Boundary terms in a cluster bound for the Hubbard model on the triangular bilayer at n = 1

Spin-½ electrons move on an infinite two-dimensional lattice with sites A and B in each cell. Each cell's bonds, with the far end's cell offset in brackets, are of two types:
  α: A–A(1,0), B–B(1,0), A–A(0,1), B–B(0,1), A–A(1,1), B–B(1,1), with t = 1
  β (between the layers): A–B, with t = 1.5
Each site has seven bonds.

  H = −Σ_bonds t T_ij + Σ_sites U d_i,

with T_ij = Σ_σ (c†_iσ c_jσ + h.c.), n_i = n_i↑ + n_i↓ and d_i = n_i↑ n_i↓. Here U = 4. There is n = 1 electron per site, and e is the ground-state energy per site.

Take the cluster A00 B00 A01 A10 A11 B11, with sites numbered 1 to 6 in that order. Sites are named by position, so B10 is site B of cell (1,0). Which equalities between the means of equivalent operators raise its lower bound on e most, starting from equal weights?

Bounds are rounded outwards (lower ones down, upper ones up). Gaps and percentages come from the printed numbers.

Averaging a ground state over the lattice's symmetries keeps its energy and gives equivalent terms equal means. All sites are equivalent. So if a cluster operator h has the same total coefficient, for each type of term, as one cell of H − μ Σ n_i, then 2e − 2μ = ⟨h⟩, which is at least the lowest level λ of h over all sectors of particle number and Sᶻ. Each bound has its own best μ, and a cluster's means refer to a mixture of the lowest states of h with the right density. The cluster has the bonds α 13 14 15 26 35 45, β 12 56. Equal weights give
  h = −(T_13 + T_14 + T_15 + T_26 + T_35 + T_45) − 0.75(T_12 + T_56) + (4/3)(d_1 + d_2 + d_3 + d_4 + d_5 + d_6) − μ[(1/3)(n_1 + n_2 + n_3 + n_4 + n_5 + n_6)],
and e ≥ −2.7154 at μ ≈ 2.91. The largest sector has 400 states. Some of the means that should agree are (uncertified)
  d_1 0.148, d_2 0.276, d_3 0.107;
  T_13 0.921, T_15 0.585, T_26 1.499;
  n_1 0.919, n_2 1.150, n_3 0.931.

Upper bounds come from trial states. Uncorrelated sites, filled at random so as to minimize just the on-site terms, have energy 0. A Hartree–Fock state in a doubled cell (local spins up to 0.06, hardly any net spin) gives e ≤ −1.2890. Separate strips holding 5/7 of the bonds, in matrix-product states of bond dimension 50, give e ≤ −1.1042. A gap is the distance from a lower bound to −1.2890, relative to the energy 1.2890 gained over the uncorrelated sites.

If operators F and G are equivalent in the lattice, a multiple of F − G may be added to h, and the best one forces ⟨F⟩ = ⟨G⟩. Below, operators are averaged over the permutations generated by (3 4) and (1 5)(2 6). We write S_i for the spin at i, X_ij = Σ_σ (c†_iσ c_jσ + h.c.) n_i,−σ, Y_ij = Σ_σ (c†_iσ c_jσ + h.c.)(n_i,−σ − n_j,−σ)², S_ij = ½ c†_i σ c_j + h.c. (σ being the Pauli matrices) and R_kij = c†_k↑ c†_k↓ (c_i↓ c_j↑ + c_j↓ c_i↑) + h.c. For the five types of operator whose means disagree most, among simple ones on up to three orbitals, imposing just the most violated relation gives
  T_26 − T_15, with mean 0.914: e ≥ −2.5962;
  Y_26 − Y_15, with mean 0.844: e ≥ −2.6437;
  n_1 T_26 − n_2 T_15, with mean 0.690: e ≥ −2.6797;
  X_26 − X_15, with mean 0.558: e ≥ −2.4980;
  n_1 T_35 − n_3 T_15, with mean 0.374: e ≥ −2.7025.
Each step below makes such trials and keeps the best, reoptimizing all coefficients. An arrow is a translation, and ~ another symmetry.
step | F | G | their sites | ⟨F⟩, ⟨G⟩ before | both after | lower bound | its rise as a share of the starting gap
1 | X_26 | X_15 | B00 B11 ~ A00 A11 | 0.900, 0.342 | 0.453 | −2.4980 | 15%
2 | S_3·S_16 | S_1·S_36 | A01 A00 B11 ~ A00 A01 B11 | 0.248, 0.052 | 0.031 | −2.4850 | 0.9%
3 | n_2 n_6 | n_1 n_5 | B00 B11 ~ A00 A11 | 0.974, 0.582 | 0.856 | −2.4725 | 0.9%
4 | Y_26 | Y_15 | B00 B11 ~ A00 A11 | 0.630, 0.464 | 0.500 | −2.4445 | 2.0%
5 | X_25 | X_23 | B00 A11 ~ B00 A01 | 0.021, −0.144 | −0.051 | −2.4266 | 1.3%
6 | T_26 | T_15 | B00 B11 ~ A00 A11 | 0.937, 0.804 | 0.799 | −2.4090 | 1.2%
7 | n_1 d_5 | n_1 d_3 | A00 A11 ~ A00 A01 | 0.180, 0.102 | 0.156 | −2.4033 | 0.4%
8 | n_1 n_2 n_3 | n_1 n_2 n_6 | A00 B00 A01 ~ A00 B00 B11 | 0.780, 0.705 | 0.769 | −2.3968 | 0.5%
9 | n_2 d_5 | n_3 d_2 | B00 A11 ~ A01 B00 | 0.190, 0.121 | 0.173 | −2.3830 | 1.0%
10 | n_3 T_12 | n_2 T_56 | A01 A00 B00 ~ B00 A11 B11 | 0.866, 0.791 | 0.829 | −2.3781 | 0.3%
11 | X_26 | X_31 | B00 B11 ~ A01 A00 | 0.475, 0.411 | 0.429 | −2.3740 | 0.3%
12 | S_2·S_56 | S_3·S_12 | B00 A11 B11 ~ A01 A00 B00 | 0.090, 0.033 | 0.055 | −2.3703 | 0.3%
13 | R_216 | R_123 | B00 A00 B11 ~ A00 B00 A01 | 0.193, 0.155 | 0.163 | −2.3686 | 0.1%
14 | n_2 T_13 | n_1 T_26 | B00 A00 A01 ~ A00 B00 B11 | 0.931, 0.857 | 0.907 | −2.3659 | 0.2%
15 | n_3 | n_1 | A01 → A00 | 1.026, 0.979 | 1.000 | −2.3592 | 0.5%

At step 4 the largest mismatch, 0.209 between n_1 T_26 and n_2 T_13, would have gained 0.0068, against 0.0280 for the one kept. Steps 1, 2, 3, 4, 5, 7, 8, 9, 10, 11, 12, 13 and 14 bring in operators that h did not contain. Rounded to three decimals, the final certificate, at μ = 2.491, adds to h
  −1.019(X_26 − X_15) − 0.353(S_3·S_16 − S_1·S_36) + 1.09(n_2 n_6 − n_1 n_5) + 0.171(Y_26 − Y_15) + 0.318(X_25 − X_23) + 0.862(T_26 − T_15) + 1.579(n_1 d_5 − n_1 d_3) + 0.883(n_1 n_2 n_3 − n_1 n_2 n_6) + 1.364(n_2 d_5 − n_3 d_2) + 0.142(n_3 T_12 − n_2 T_56) + 0.782(X_26 − X_31) + 0.36(S_2·S_56 − S_3·S_12) + 0.198(R_216 − R_123) + 0.346(n_2 T_13 − n_1 T_26) + 0.574(n_3 − n_1).
With 0, 1, 2, … electrons the lowest levels are about 0.00, −4.24, −8.19, −9.10, −9.52, −9.701, −9.701, −9.700, −9.671, −8.31, −6.69, −4.47, −1.96. The proved minimum gives e ≥ [−9.7006 + 2.491 × 2]/2 = −2.3593. A separate certificate, not shown, has less rounded coefficients, and its own minimum over all particle numbers gives −2.3592.

Optimizing the weights of H's terms imposes 6 relations and gives −2.3849. Whole families, with P_ij = c†_i↑ c†_i↓ c_j↓ c_j↑ + h.c., add to that:
family | more relations | lower bound | share of that gap closed
+ X_ij | 7 | −2.3478 | 3.4%
+ S_k·S_ij | 10 | −2.3549 | 2.7%
+ n_k T_ij | 10 | −2.3650 | 1.8%
+ n_k S_i·S_j | 10 | −2.3659 | 1.7%
+ R_kij | 10 | −2.3678 | 1.6%
+ d_k S_i·S_j | 10 | −2.3712 | 1.3%
+ d_i d_j | 3 | −2.3717 | 1.2%
+ d_k T_ij | 10 | −2.3723 | 1.1%
+ Y_ij | 3 | −2.3738 | 1.0%
+ S_i·S_j | 3 | −2.3758 | 0.8%
+ P_ij | 3 | −2.3787 | 0.6%
+ n_i d_j | 7 | −2.3790 | 0.5%
+ n_i n_j | 3 | −2.3820 | 0.3%
+ n_k n_i n_j | 3 | −2.3826 | 0.2%
+ T_ij | 1 | −2.3840 | 0.1%
+ the families on up to two orbitals together | 30 | −2.3462 | 3.5%
+ the families on up to three orbitals together | 93 | −2.3305 | 5.0%
The first eight families' largest mismatches at the optimized weights are X_25 −0.048 against X_23 −0.128; S_1·S_56 0.088 against S_3·S_12 −0.048; n_3 T_16 −0.184 against n_1 T_36 −0.270; n_3 S_2·S_6 −0.031 against n_2 S_3·S_5 −0.143; R_256 −0.038 against R_156 −0.083; d_3 S_1·S_6 0.005 against d_2 S_3·S_6 −0.033; d_1 d_3 0.019 against d_2 d_6 0.001; d_2 T_35 0.147 against d_3 T_26 0.105.
The last row took 4 s from a warm start, and the 15 chosen relations reach 93% of its gain over their starting point.

The gap 1.0415 of the best bound splits among the terms of H by the difference of their uncertified means:
term | coefficient per site | mean in the bound | in the best trial state | part of the gap
d_i | 4 | 0.1948 | 0.2465 | 0.207
T_ij on α bonds | −3 | 0.8267 | 0.5493 | 0.832
T_ij on β bonds | −0.75 | 0.8399 | 0.8361 | 0.003

Result: −2.3305 ≤ e ≤ −1.2890, a gap of 81%. The lower bound comes from adding the families on up to three orbitals together, by a separate certificate that is not shown.